Three different atoms in a one-dimensional trap

Atoms A, B and C of masses 3, 2 and 1 move on a continuous line, each in a harmonic trap with ħ = ω = 1. Pairs repel by gδ(x − x′), with g(AB) = 3, g(AC) = 2 and g(BC) = 2. E is the lowest level of even parity of the internal motion, without the centre of mass's ½.

Bounds are rounded outwards (lower ones down, upper ones up). Gaps come from the printed numbers.

In mass-scaled coordinates this is a plane oscillator, where a pair of reduced mass μ makes a δ line of strength γ = g√μ: 3√(6/5) = 3.2863 for AB, 2√(3/4) = 1.7321 for AC and 2√(2/3) = 1.6330 for BC. Each ordering fills a wedge of angle φ, with cos²φ = (6/5) × (3/4)/3² = 1/10 (71.57°) for BAC, cos²φ = (6/5) × (2/3)/2² = 1/5 (63.43°) for ABC and cos²φ = (3/4) × (2/3)/1² = 1/2 (45.00°) for ACB. Free levels are 1, 3, 3, 3, 5, 5, 5, 5, …, and hard cores on all three pairs give 1 + 180°/71.57° in BAC, so 1 ≤ E ≤ 3.516.

In the free state with (0, 0) quanta along and across AB, √π V = 3.2863 + 1.7321 + 1.6330 ≈ 6.651, so first order estimates 1 + 6.651/√π = 4.752, beyond even the hard-core value.

Weinstein weakens each line by letting it act on only n Hermite modes. With G their free resolvent, each negative eigenvalue of 1/γ + G(ε) is a level lifted above ε. Take ε = 2.25 and the mode exp(−x²/2), which leaves 1.75 for the motion across. On one line G = Γ(−0.625)/2Γ(−0.125) = 0.2175. Between lines √π G = Σⱼ C(2j, j) 4⁻ʲ cos²ʲφ/(2j + 1 − ε):
AB and AC: −1/1.25 + (1/20)/0.75 + (3/800)/2.75 + (1/3200)/4.75 + 2.73×10⁻⁵/6.75 + …, so the whole series gives G = −0.4129
AB and BC: −1/1.25 + (1/10)/0.75 + (3/200)/2.75 + (1/400)/4.75 + (7/16000)/6.75 + …, so G = −0.3727
AC and BC: −1/1.25 + (1/4)/0.75 + (3/32)/2.75 + (5/128)/4.75 + (35/2048)/6.75 + …, so G = −0.2372.
On AB, AC and BC, 1/γ + G = [[0.3043 + 0.2175, −0.4129, −0.3727], [−0.4129, 0.5774 + 0.2175, −0.2372], [−0.3727, −0.2372, 0.6124 + 0.2175]], with eigenvalues −0.0087, 1.05 and 1.11. Of one free level under 2.25, none can stay, so E ≥ 2.25. At 2.3, [[0.568, −0.393, −0.350], [−0.393, 0.841, −0.206], [−0.350, −0.206, 0.876]] lifts zero of one, too few.

Rayleigh–Ritz with polynomials in each wedge's polar coordinates gives upper bounds. Gaps are relative to the shift from 1, about 1.69.
n | trial functions | lower | upper | gap | time
1 | 7 | 2.25 | 2.79 | 32% | 0.096 s
2 | 19 | 2.648 | 2.690 | 2.5% | 0.11 s
4 | 61 | 2.6818 | 2.6881 | 0.37% | 0.14 s
8 | 127 | 2.6865 | 2.6881 | 0.095% | 0.20 s
16 | 271 | 2.68765 | 2.68808 | 0.025% | 0.42 s
32 | 433 | 2.68794 | 2.68808 | 0.0083% | 0.92 s
So 2.68794 ≤ E ≤ 2.68808. Eight modes give 1.912 without AB (whose trial ⟨V⟩ is 0.247), 2.131 without AC (whose trial ⟨V⟩ is 0.259) and 2.192 without BC (whose trial ⟨V⟩ is 0.206).

The same methods enclose the other low levels of this symmetry.
level | free | bounds (lower at n = 8) | all cores hard
second | 3 | [3.375760, 3.375777] | 1 + 180°/63.43° ≈ 3.838 in ABC
third | 3 | [4.017001, 4.017063] | 1 + 180°/45.00° ≈ 5.000 in ACB
fourth | 3 | [4.5365, 4.5412] | 3 + 180°/71.57° ≈ 5.515 in BAC
fifth | 5 | [5.334794, 5.334826] | 3 + 180°/63.43° ≈ 5.838 in ABC
sixth | 5 | [5.500521, 5.500533] | 1 + 360°/71.57° ≈ 6.030 in BAC

Scaling all couplings:
g(AB), g(AC), g(BC) | lower at n = 16 | upper
0.3, 0.2, 0.2 | 1.336796 | 1.336813
1.5, 1, 1 | 2.17599 | 2.17632
6, 4, 4 | 3.10502 | 3.10528
30, 20, 20 | 3.446226 | 3.446261